Finite-size gap criteria for a 6-state chain with a matrix-product ground state

On an infinite chain with the states |0⟩, |1⟩, |2⟩, |3⟩, |4⟩, |5⟩, Ω has amplitudes ⋯A(s₁)A(s₂)⋯, where
A(0) = [[0,0,0], [3,0,0], [0,−2,0]]
A(1) = [[0,1,0], [0,0,1], [0,0,0]]
A(2) = [[3,0,0], [0,1,0], [0,0,1]]
A(3) = [[0,0,0], [0,0,0], [1,0,0]]
A(4) = [[0,0,1], [0,0,0], [0,0,0]]
A(5) = [[0,0,0], [2,0,0], [0,3,0]]
In H = Σhᵢ, each h projects 2 adjacent sites on the kernel of their density matrix in Ω. Bound the bulk gap Δ.

All bounds are rounded outwards (lower ones down, upper ones up). The percentage width comes from the printed bounds, as does the percentage after “at least”, which is rounded down.

The entries of A(s₁)A(s₂) give the 2-site states that occur in Ω:
(1,1): 3|10⟩ + 2|15⟩ + 9|22⟩ + |43⟩
(1,2): |12⟩ + 3|21⟩ − 2|40⟩ + 3|45⟩
(1,3): |11⟩ + 3|24⟩ + |42⟩
(2,1): 9|02⟩ + |13⟩ + 3|20⟩ + 2|25⟩ + 6|52⟩
(2,2): 3|01⟩ − 2|10⟩ + 3|15⟩ + |22⟩ + 2|51⟩
(2,3): 3|04⟩ + |12⟩ + |21⟩ + 2|54⟩
(3,1): −6|00⟩ − 4|05⟩ + |23⟩ + 3|32⟩ + 9|50⟩ + 6|55⟩
(3,2): −2|02⟩ − 2|20⟩ + 3|25⟩ + |31⟩ + 3|52⟩
(3,3): −2|01⟩ + |22⟩ + |34⟩ + 3|51⟩
They span 9 of 36 dimensions. Products of length 2 span all 3×3 matrices and 3 sites have exactly 9 zero-energy states. So on any longer stretch those differ only by their end indices, and Ω is the infinite chain's only one. The range of h is the orthogonal complement, spanned by these vectors:
|03⟩; |14⟩; |30⟩; |33⟩; |35⟩; |41⟩; |44⟩; |53⟩
|00⟩ + |55⟩; |00⟩ − |32⟩ + |50⟩; |05⟩ + |23⟩ + |32⟩; |00⟩ − |05⟩ − |23⟩ + |32⟩; |00⟩ − |05⟩ + 2|23⟩
|01⟩ + |10⟩ − |15⟩ − |34⟩ − |43⟩ + |51⟩; |01⟩ − |15⟩ + 2|34⟩ + 2|43⟩; |01⟩ − |10⟩ − 2|15⟩ + |22⟩ + |34⟩ − 2|43⟩; |01⟩ + 5|10⟩ + 3|15⟩ − 2|22⟩ + 4|34⟩ − 3|43⟩
|02⟩ − |13⟩ − 2|20⟩ − |25⟩ + |31⟩; |02⟩ − 2|13⟩ − |20⟩ + |25⟩ − |52⟩; |13⟩ + |20⟩ + |25⟩ + 2|31⟩ − |52⟩; |02⟩ + |13⟩ − 2|20⟩ + |25⟩ − 2|31⟩ − |52⟩
|12⟩ − |21⟩ − |40⟩; |04⟩ − |21⟩ + |45⟩ − |54⟩; 2|12⟩ + |40⟩ − |54⟩; |04⟩ + |21⟩ − |45⟩ − 2|54⟩
|11⟩ − |42⟩; 2|11⟩ − |24⟩ + |42⟩

H² is H plus anticommutators, and only those of overlapping terms can be negative. Projectors obey {h₁,h₂} ≥ −c(h₁ + h₂), where c² is the largest eigenvalue x < 1 of h₁h₂. Its distinct blocks with such an x above 0:
On the 23 states connected to |000⟩ h₁ and h₂ have ranks 19 and 19; x = 13/537
On the 36 states connected to |001⟩ h₁ and h₂ have ranks 25 and 25; x = 0.896
On the 30 states connected to |002⟩ h₁ and h₂ have ranks 22 and 22; x = 169/393
On the 11 states connected to |003⟩ h₁ and h₂ have ranks 10 and 10; (32041x − 9)(x − 1)⁹ = 0; x = 9/32041
On the 34 states connected to |004⟩ h₁ and h₂ have ranks 23 and 23; x = 0.617
On the 27 states connected to |011⟩ h₁ and h₂ have ranks 18 and 18; x = 0.478
On the 21 states connected to |014⟩ h₁ and h₂ have ranks 15 and 15; x = 0.501
On the 13 states connected to |044⟩ h₁ and h₂ have ranks 10 and 10; x = 0.0888
On the 5 states connected to |114⟩ h₁ and h₂ have ranks 4 and 4; (121x − 9)(x − 1)³ = 0; x = 9/121
So c ≤ 0.947: H² ≥ (1 − 2c)H has coefficient −0.894 and fails.

Finite-size criteria. Let εₘ be the least nonzero level of m consecutive terms. Here ε₃ ≥ 0.0813, so for weights wⱼ the translates of (Σwⱼhⱼ)² sum to at least ε₃(Σwⱼ)²H/3, by Cauchy–Schwarz. That sum counts the products of terms n apart with weight qₙ = Σwⱼwⱼ₊ₙ. Compared with q₁H², it lacks only products of commuting terms, which are ≥ 0, and h² = h bounds its excess.
Knabe's flat weights: w = (1, 1, 1), q = (3, 2, 1), so 2H² + H ≥ (3²/3)·0.0813H, which is empty unless ε₃ > 1/3.
Gosset and Mozgunov's j(m + 1 − j): w = (3, 4, 3), q = (34, 24, 9), so 24H² + 10H ≥ (10²/3)·0.0813H, which is empty unless ε₃ > 3/10.

The transfer map E(X) = ΣA(s)XA(s)ᵀ is [[9,1,1], [13,1,1], [1,13,1]] on X₁₁,X₂₂,X₃₃, [[3,1], [0,1]] on X₁₂,X₂₃ (likewise transposed) and 3 on X₁₃ (likewise transposed). From (x − 1)²(x − 3)⁴(x − 12)(x² + x + 4) = 0 its top eigenvalue is λ = 12, with left eigenvector L = diag(9, 2, 1) and right R = diag(3, 4, 5). The next in modulus is 3, so the correlation length is 0.721.

One site has density matrix [[70,0,0,0,0,12], [0,46,0,0,0,0], [0,0,256,0,0,0], [0,0,0,3,0,0], [0,0,0,0,45,0], [12,0,0,0,0,60]]/480. A single mode Σₓe^(ikx)(Oₓ − ⟨O⟩)Ω is orthogonal to Ω, so Δ is at most its energy f/S, where f and S are the Fourier sums over all x of ⟨O₀†HOₓ⟩ and of the connected Cₓ = ⟨O₀†Oₓ⟩. Cₓ and S come from unrounded values. The 9 best distinct bounds from the |s⟩⟨t|, with k the best multiple of π/2 or π/3 for each O:
O | ⟨O⟩ | C₀, C₁, C₂ | f | k | S | Δ ≤
|0⟩⟨2| | 0 | 8/15, 89/2880, 0.00657 | 0.5966 − 0.2031 cos k | 0 | 485/792 | 0.643
|2⟩⟨0| | 0 | 7/48, 89/2880, 0.00657 | 0.149 + 0.0116 cos k | 0 | 0.225 | 0.714
|2⟩⟨1| | 0 | 23/240, 59/2880, 0.00679 | 0.0950 + 0.00347 cos k | 0 | 41/264 | 0.635
|2⟩⟨2| | 8/15 | 56/225, 39/400, 9/400 | 0.212 + 0.0586 cos k | 0 | 0.480 | 0.564
|2⟩⟨3| | 0 | 1/160, 1/640, 1/2560 | 0.00653 + 0.000453 cos k | 0 | 1/96 | 0.671
|2⟩⟨4| | 0 | 3/32, 3/128, 3/512 | 0.0614 + 0.00680 cos k | 0 | 5/32 | 0.437
|4⟩⟨4| | 3/32 | 87/1024, −9/1024, −25/3072 | 0.06048 − (9/704) cos k | π/2 | 0.1015 | 0.596
|5⟩⟨2| | 0 | 8/15, 3/160, 5/1152 | 0.613 − 0.291 cos k | 0 | 0.582 | 0.554
|5⟩⟨3| | 0 | 1/160, 0, 1/3840 | 0.006387 − 0.001328 cos k | 0 | 37/5280 | 0.722
Optimizing a plane wave of one tensor B that replaces the A's on 1, 2 sites (45, 270 parameters, 0.1 s) gives Δ ≤ 0.309, 0.258 at k = 11π/16, 0.

The lower bounds from each length follow, but no length makes a finite-size criterion positive. A semidefinite program also finds a γ for which H² − γH splits into positive m-term pieces and positive distant products, so Δ ≥ γ.
m | largest matrix | εₘ ≥ | unknowns in the program | γ | seconds
2 | 36 | 0.0536 | 56 | fails (≈ −0.41) | 0.08
3 | 184 | 0.0813 | 2525 | 0.109 | 7

So 0.109 ≤ Δ ≤ 0.258, a width of 58% of the upper bound. The level ε₃ ≤ 0.0814, with 25, 56, 19% of its energy on successive terms, lies at least 25% below Δ: the ends put it inside the bulk gap.